An electron in a hard sphere with a square-planar field and a magnetic field

In atomic units and without spin, H = ½(p + A)² + 20(x⁴ − 6x²y² + y⁴), with A = 2(−y, x, 0), in the continuum ball r < 1, with ψ = 0 at its wall. Enclose E, the lowest level with L_z ≡ 2 mod 4 and even parity in z. Levels are counted within that sector.

Bounds are rounded outwards (lower ones and floors down, upper ones up). Gaps come from the printed numbers.

Split off U = 20(x⁴ − 6x²y² + y⁴) + 2(x² + y²), which is at least −20 in the ball. The rest, including 2L_z, separates, and local energies bound its first levels:
level | orbital (m) | at least | with U = −20
1 | 3d (−2) | 12.60 | −7.40
2 | 3d (2) | 20.60 | 0.60
3 | 5g (−2) | 29.47 | 9.47
4 | 4d (−2) | 37.35 | 17.35
5 | 5g (2) | 37.47 | 17.47
6 | 7i (−6) | 43.25 | 23.25
7 | 4d (2) | 45.35 | 25.35

Try f = r²(1 − r)Y(2, −2), where Y(ℓ, m) are normalized spherical harmonics with Condon–Shortley signs.
  (x⁴ − 6x²y² + y⁴)Y(2, −2) = r⁴[(8/21)Y(2, 2) − (16√3/231)Y(4, 2) + (0.017970)Y(6, 2) + (4√10010/1001)Y(6, −6)], and ⟨r⁴⟩ = 42/143.
  (x² + y²)Y(2, −2) = r²[(6/7)Y(2, −2) − (2√3/21)Y(4, −2)], and ⟨r²⟩ = 28/55.
With ⟨½p²⟩ = 18, E ≤ 18 − 4 + 48/55 ≤ 14.88, and the variance is 150.1. Temple's bound E ≥ ⟨H⟩ − variance/(ρ − ⟨H⟩) needs a floor ρ under level 2 but above ⟨H⟩, and 0.60 is too low.

To raise it, replace U by sU − 20(1 − s), so that every level rises with s. A floor ρ for one level then stays valid at larger s. There, each negative root of (H − ρ)v = μ(H − ρ)²v in a basis gives a floor ρ + 1/μ for one of the levels below (Lehmann). With 200 polynomials, and each s chosen beforehand from their Ritz values:
s | floor used | new floors, from level 1 | seconds, given the matrices
0.05 | 25.35 for level 7 | −6.36, 1.64, 10.50, 18.38, 18.51, 24.31 | 0.01
0.3 | 24.31 for level 6 | −1.22, 6.84, 15.63, 23.39, 23.74 | 0.01
0.65 | 23.39 for level 4 | 5.85, 14.14, 22.72 | 0.01
1 | 22.72 for level 3 | 12.80, 21.47 | 0.01
With ρ = 21.47 as the floor for level 2, the single function f gives about 14.873 − 150.1/6.597, so E ≥ −8. Three orthogonal functions, each normalized, do better:
function | row of H | row of H² | coefficient
r²(1 − r)Y(2, 2) | 22.873, 2.238, 1.388 | 673.27, 109.84, 147.33 | −2
r²(1 − r)Y(2, −2) | 2.238, 14.873, 6.830 | 109.84, 371.31, 798.39 | 30
r²(1 − r)(r − 7/10)Y(2, −2) | 1.388, 6.830, 44.964 | 147.33, 798.39, 3727.74 | −7
That mixture has ⟨H⟩ ≈ 12582.132/953 ≈ 13.203, ⟨H²⟩ ≈ 175151.98/953 ≈ 183.79 and variance 9.47, so 12.0 ≤ E ≤ 13.3.

Lehmann's lower bound is Temple's for the best mixture. Here it and Ritz's upper bound use polynomials in r, x, y and z that vanish at the wall, and Δ ≈ 8.66 is the distance to level 2.
degree | functions | Lehmann from 21.47 | Ritz | gap/Δ | seconds, given the matrices
3 | 2 | −4 | 15 | 2.2 | 0.004
4 | 4 | 12.07 | 13.03 | 0.11 | 0.004
5 | 8 | 12.23 | 12.98 | 0.087 | 0.003
6 | 12 | 12.38 | 12.97 | 0.068 | 0.004
7 | 20 | 12.48 | 12.86 | 0.044 | 0.004
9 | 40 | 12.7976 | 12.8073 | 0.0011 | 0.005
11 | 70 | 12.8010 | 12.8067 | 6.6e-4 | 0.006
13 | 112 | 12.806292 | 12.806322 | 3.5e-6 | 0.01
16 | 200 | 12.8063180 | 12.8063204 | 2.8e-7 | 0.02
The first floor, 0.60, is below E itself.

The best function has ⟨x⁴ − 6x²y² + y⁴⟩ ≈ −0.0544 (f has 0) and ⟨x² + y²⟩ ≈ 0.383 (f has 0.436), and its largest weights are 0.9546 on Y(2, −2), 0.0400 on Y(2, 2), 0.0047 on Y(6, −6), 5.7e-4 on Y(4, 2) and 9.6e-5 on Y(6, 6) (uncertified).

Scaling the applied fields:
factor | steps in s | level 2's floor before | after | lower | upper
0.1 | 1 | 15.00 | 17.04 | 16.1793 | 16.1794
0.3 | 1 | 11.80 | 17.96 | 15.3536 | 15.3537
0.7 | 2 | 5.40 | 19.91 | 13.8337 | 13.8339
1 | 4 | 0.60 | 21.47 | 12.8063 | 12.8064
1.3 | 6 | −4.20 | 23.08 | 11.8703 | 11.8704